Seven quantum particles joined as a network of 10 bonds: bounds from springs

Seven distinguishable particles of mass 1 move in the three-dimensional continuum at zero total momentum. They are bonded along 12, 13, 14, 15, 16, 17, 23, 34, 36, 45, and H = Σpᵢ²/2mᵢ + Σ_bonds v(r), with ħ = 1. Bound the ground-state energy E for v = √r and v = r⁴.

Bounds are rounded outwards (lower ones down, upper ones up), and the constants in their formulas in the safe direction. Percentages come from the printed numbers.

If the kinetic energy is at least Σap², with each p conjugate to its bond, then E is at least the sum of the lowest levels e(a) of ap² + v. The naive split divides each particle's 1/2m equally among its bonds. Any springs kr²/2 on the bonds give a split that wastes nothing: if their ground state has ⟨r²⟩ = (3/2)D on a bond, then a = kD²/2 and p = Σₗ⟨rₗ·r⟩pₗ/⟨r²⟩ (optimized Hall–Post). In the tables D, a and e are rounded down in turn, and sums count each bond of a row. For k = 1 the normal modes' z = ω² solve (z − 1)(z − 2)(z − 7)(z³ − 10z² + 30z − 26) = 0, and are 1, 1.52, 2, 3.31, 5.17, 7, so Σω = ΣD ≈ 10.39.
bonds | naive a | D | a
12, 16 | 1/12 + 1/4 = 1/3 | 1.03156 | 0.53205
13 | 1/12 + 1/8 = 5/24 | 0.85232 | 0.36322
14 | 1/12 + 1/6 = 1/4 | 0.92284 | 0.42581
15 | 1/12 + 1/4 = 1/3 | 1.04104 | 0.54188
17 | 1/12 + 1/2 = 7/12 | 1.27429 | 0.81190
23, 36 | 1/4 + 1/8 = 3/8 | 1.06521 | 0.56733
34 | 1/8 + 1/6 = 7/24 | 1.00418 | 0.50418
45 | 1/6 + 1/4 = 5/12 | 1.09753 | 0.60228

For v = √r, scaling gives e(a) ≥ 1.83339 a^(1/5). The best springs obey k ∝ 1/D^(3/4), solved by iteration (0.06 s) and rounded.
bond | naive e | e at k = 1 | tuned k | D | a | e
12 (×2) | 1.471 | 1.61601 | 0.85 | 1.11648 | 0.52977 | 1.61462
13 | 1.339 | 1.49723 | 1 | 0.89553 | 0.40098 | 1.52714
14 | 1.389 | 1.54560 | 0.94 | 0.97698 | 0.44861 | 1.56181
15 | 1.471 | 1.62194 | 0.84 | 1.13529 | 0.54133 | 1.62161
17 | 1.646 | 1.75855 | 0.67 | 1.53849 | 0.79292 | 1.75025
23 (×2) | 1.506 | 1.63689 | 0.83 | 1.15471 | 0.55334 | 1.62874
34 | 1.432 | 1.59871 | 0.88 | 1.06471 | 0.49878 | 1.59527
45 | 1.538 | 1.65658 | 0.8 | 1.20528 | 0.58107 | 1.64475
Summing over bonds gives E ≥ 14.769 (naive), 16.18441 (k = 1) and 16.18755 (tuned k). Parabolas α + 0.23 kr²/2 that touch v lie above it, so envelope theory gives Σα + (3/2)Σω ≤ 10.283 + 14.272 × √0.23, and E ≤ 17.128. A Gaussian with variances sD has ⟨H⟩ ≤ 3.5679/s + 12.710 s^(1/4), so E ≤ 16.261 at s = 1.1. Write it as exp(−ρ²/4s). Any function of this hyperradius ρ sees at most −0.79287∇² + 6.2358 √ρ in 18 dimensions, the operator that reproduces those terms, so E ≤ 16.245.
Thus 16.18755 ≤ E ≤ 16.245. Relative to the best upper bound, the three splits fall short by 9.1%, 0.37% and 0.35%, and the envelope misses by 5.4%. Tuning the springs closes 5% of the gap left at k = 1.

For v = r⁴, scaling gives e(a) ≥ 3.79967 a^(2/3). The best springs obey k ∝ D, solved by iteration (0.05 s) and rounded.
bond | naive e | e at k = 1 | tuned k | D | a | e
12 (×2) | 1.826 | 2.4948 | 0.87 | 1.10949 | 0.53547 | 2.5055
13 | 1.335 | 1.9343 | 0.73 | 0.94273 | 0.32439 | 1.7938
14 | 1.507 | 2.1505 | 0.79 | 1.01277 | 0.40515 | 2.0804
15 | 1.826 | 2.5255 | 0.87 | 1.11662 | 0.54237 | 2.5270
17 | 2.652 | 3.3068 | 1 | 1.28414 | 0.82450 | 3.3409
23 (×2) | 1.975 | 2.6039 | 0.89 | 1.14254 | 0.58090 | 2.6453
34 | 1.671 | 2.4069 | 0.85 | 1.09759 | 0.51199 | 2.4317
45 | 2.119 | 2.7098 | 0.91 | 1.16768 | 0.62038 | 2.7638
Summing over bonds gives E ≥ 18.712 (naive), 25.2312 (k = 1) and 25.2392 (tuned k). Parabolas α + 3.9 kr²/2 that touch v lie below it, so envelope theory gives Σα + (3/2)Σω ≥ −7.190 + 14.555 × √3.9, and E ≥ 21.553. A Gaussian with variances sD has ⟨H⟩ ≤ 3.6389/s + 186.77 s², so E ≤ 25.558 at s = 0.214. Functions of its hyperradius see at most −0.80865∇² + 0.51881 ρ⁴ in 18 dimensions, so E ≤ 25.474.
Thus 25.2392 ≤ E ≤ 25.474. Relative to the best upper bound, the three splits fall short by 27%, 0.95% and 0.92%, and the envelope misses by 15%. Tuning the springs closes 3% of the gap left at k = 1.